Delsarte–Yudin bounds for 160 particles on the sphere S²² with the logarithmic repulsion −ln r

N = 160 classical particles lie on the unit sphere in ℝ²³, and r is the chord between two. The energy E sums −ln r over all 12720 pairs, and E₀ is its minimum.

Bounds are rounded outwards (lower ones down, upper ones up). Gaps come from the printed bounds, and shares of the gap are rounded so that they add up.

With t = x·y = 1 − r²/2, a pair has f(t) = −½ ln(2 − 2t). The zonal polynomials of S²² are P₁ = t, P₂ = (23t² − 1)/22, P₃ = (25t³ − 3t)/22, P₄ = (225t⁴ − 50t² + 1)/176, … By the addition theorem, each structure factor S_k = 1 + (1/80) Σ_pairs P_k(t) is a sum of squares. For h = Σ c_k P_k,
E = 12800 c₀ − 80 h(1) + Σ_pairs (f − h) + 80 Σ_(k≥1) c_k S_k,
so E₀ ≥ 12800 c₀ − 80 h(1) if h ≤ f and c₁, c₂, … ≥ 0.

Where should h touch f? The uniform moments are ⟨t^j⟩ = 0, 1/23, 0, 3/575, … If S₁ to S_m vanished, a particle's 159 partners would have Σ t^j = 160⟨t^j⟩ − 1 = −1, 137/23, −1, −19/115, … up to j = m. Rule m, the Gauss or Radau quadrature for these sums, puts w partners at each root t of a polynomial. As f's derivatives are nonnegative, its Hermite interpolant there is an h ≤ f. Each has c_k ≥ 0, and proves E₀ ≥ 80 Σ w f. The last column is the rule's own 1 + Σ w P_(m+1)(t), which no real configuration can make negative. All entries are calculated from the unrounded t and w.
m | polynomial | t (w) | f(t) | lower bound | S_(m+1)
1 | 159t + 1 | −0.006 (159) | −0.3497 | −4449 | −6.2
2 | (t + 1)(1817t − 57) | −1 (5.81), 0.031 (153.19) | −0.6931, −0.3306 | −4374.1 | −5.5
3 | 1564t² + 253t − 57 | −0.288 (50.9), 0.126 (108.1) | −0.4732, −0.2790 | −4339.46 | 0.70
At m = 4 the rule needs w = −0.99 at t = −1. Rule 3 has S₅ = 1.3, S₆ = 1.1, S₇ = 0.90, S₈ = 0.98, S₉ = 1.0, and nothing negative up to k = 16, so by duality those degrees add nothing.

For an explicit h of degree 3, round the nodes to −0.3, −0.3, 0.1, 0.1 (doubled where h is tangent). Calculated unrounded and shown to 6 decimals, f's divided differences are
order 0: −0.477756, −0.477756, −0.293893, −0.293893
order 1: 0.384615, 0.459656, 0.555556
order 2: 0.187601, 0.239749
order 3: 0.130369
h = −0.477756 + 0.384615(t + 0.3) + 0.187601(t + 0.3)² + 0.130369(t + 0.3)²(t − 0.1)
= −0.34666 + 0.501087t + 0.252786t² + 0.130369t³
= −0.33567 + 0.516732 P₁ + 0.241795 P₂ + 0.114724 P₃.
Here f − h = (t + 0.3)²(t − 0.1)² f⁽⁴⁾(ξ)/24 ≥ 0, h(1) = 0.53758 and E₀ ≥ −4339.6.

The best of 41 numerical descents has, numerically, 160 inequivalent sites, with t from −0.482 to 0.282. Its verified energy gives −4339.46 ≤ E₀ ≤ −4338.28. Random positions average −4260.59, so the correlation energy (the amount that the upper bound saves) is 77.69. Relative to the correlation energy, the gap is 143% at degree 1, 46% at 2 and 1.5% at 3.

Of the remaining gap of 1.18, Σ (f − h) supplies 91.7% (all shares are uncertified, and from unrounded values). Here the trial's pairs are assigned to the relaxed optimum's nearest shell in t:
r | partners, relaxed | partners, trial | share of gap
1.322 | 108 | 110.7 | 58.4%
1.605 | 50.9 | 48.3 | 33.3%
The S_k supply 8.3%. Forbidding P_k at degree 3 adds the last column to the relative gap. A 0 means zero within the solvers' tolerance.
k | c_k | relaxed S_k | trial S_k | share of gap | loss
1 | 0.518 | 0 | 0 | 0% | 2700%
2 | 0.245 | 0 | 0.00010 | 0.2% | 140%
3 | 0.121 | 0 | 0.0098 | 8.1% | 45%

No slack term can exceed the gap, so a ground state has every r ≥ 0.18 (by interval bounds on the last f − h; the trial's least is 1.198) and S₁ ≤ 1.18/(80c₁) ≤ 0.029, or |Σx| ≤ 2.2.